Bounding H² instead of H: four Pauli strings on four qubits

Each site has a spin ½ with Pauli matrices X, Y, Z, and a string is a product of these. Enclose the lowest eigenvalue E₀ of
  (a) H = −X₄ + 2Y₁Y₄ − X₂X₃ − 2X₁X₂X₃
  (b) H = −3X₄ + Y₁Y₄ + X₂X₃ + X₁X₂X₃

Bounds, including intermediate ones, are rounded outwards (lower ones down, upper ones up). Percentages come from the rounded numbers as printed.

(a) A sum Σ aP of mutually anticommuting strings squares to Σ a², so it is at least −√(Σ a²). Splitting the terms into such groups,
  −2X₁X₂X₃ + 2Y₁Y₄ ≥ −√(4 + 4) = −2√2
  −X₂X₃ − X₄ ≥ −2 (term by term)
and E₀ ≥ −2 − 2√2 ≥ −4.8285.

In H², only commuting pairs leave cross terms:
  2(−X₄)(−X₂X₃) = 2X₂X₃X₄
  2(−X₄)(−2X₁X₂X₃) = 4X₁X₂X₃X₄
  2(2Y₁Y₄)(−X₂X₃) = −4Y₁X₂X₃Y₄
  2(−X₂X₃)(−2X₁X₂X₃) = 4X₁
So H² = 10 + 2X₂X₃X₄ + 4X₁X₂X₃X₄ − 4Y₁X₂X₃Y₄ + 4X₁.

Grouping again,
  4X₁ − 4Y₁X₂X₃Y₄ ≤ √(16 + 16) = 4√2
  2X₂X₃X₄ + 4X₁X₂X₃X₄ ≤ 6 (term by term)
Thus H² ≤ 16 + 4√2 and E₀ ≥ −4.6537.

Squaring once more helps. B = H² − 10 has B² = 52 + 16X₁ + 16X₁X₂X₃X₄ + 32Z₁Z₄ + 32X₂X₃X₄, where
  32X₂X₃X₄ + 32Z₁Z₄ ≤ √(1024 + 1024) = 32√2
  16X₁ + 16X₁X₂X₃X₄ ≤ 32 (term by term)
so B ≤ 11.3691 and E₀ ≥ −4.6227.

For an upper bound, start from the uniform mixture with X₂X₃ = X₁X₂X₃ = X₄ = 1. With c = cos θ and s = sin θ, U = exp(iθG/2) has U†PU = cP + i·sPG if P anticommutes with G. Apply U for
  G = Y₁Z₄, c₁ = 4/5, s₁ = 3/5
Only products of the fixed strings have nonzero means in the starting state, so ⟨X₄⟩ = ⟨X₁X₂X₃⟩ = c₁ = 4/5, ⟨Y₁Y₄⟩ = −s₁ = −3/5, ⟨X₂X₃⟩ = 1. This gives ⟨H⟩ = −4/5 + 2·(−3/5) − 1 − 2·(4/5) = −23/5 = −4.6.

Hence −4.6227 ≤ E₀ ≤ −4.6, a gap of 0.49% of the trial energy's depth below the spectrum's mean (at 0). Numerically (uncertified) E₀ ≈ −4.6056, so the lower bound has 75% of the slack.

(b) Grouping the terms,
  −3X₄ + Y₁Y₄ ≥ −√(9 + 1) = −√10
  X₂X₃ + X₁X₂X₃ ≥ −2 (term by term)
and E₀ ≥ −2 − √10 ≥ −5.1623.

The cross terms are
  2(−3X₄)(X₂X₃) = −6X₂X₃X₄
  2(−3X₄)(X₁X₂X₃) = −6X₁X₂X₃X₄
  2(Y₁Y₄)(X₂X₃) = 2Y₁X₂X₃Y₄
  2(X₂X₃)(X₁X₂X₃) = 2X₁
So H² = 12 − 6X₂X₃X₄ − 6X₁X₂X₃X₄ + 2Y₁X₂X₃Y₄ + 2X₁.

Grouping again,
  −6X₂X₃X₄ + 2Y₁X₂X₃Y₄ ≤ √(36 + 4) = 2√10
  2X₁ − 6X₁X₂X₃X₄ ≤ 8 (term by term)
Thus H² ≤ 20 + 2√10 and E₀ ≥ −5.1308.

For an upper bound, take these blocks side by side (unnormalized, with Z = 1 on ↑):
  4|↑↑⟩ + 3|↑↓⟩ + 3|↓↑⟩ + 4|↓↓⟩ on sites 1 and 4, with ⟨X₁⟩ = ⟨X₄⟩ = 24/25, ⟨Y₁Y₄⟩ = −7/25
  |↑↑⟩ − |↓↓⟩ on sites 2 and 3, with ⟨X₂X₃⟩ = −1
A term's mean is the product of its parts' means in the blocks. This gives ⟨H⟩ = −3·(24/25) − 7/25 − 1 + (24/25)·(−1) = −5.12.

Hence −5.1308 ≤ E₀ ≤ −5.12, a gap of 0.21% of the trial energy's depth below the spectrum's mean (at 0). Numerically E₀ ≈ −5.1231, so the lower bound has 71% of the slack.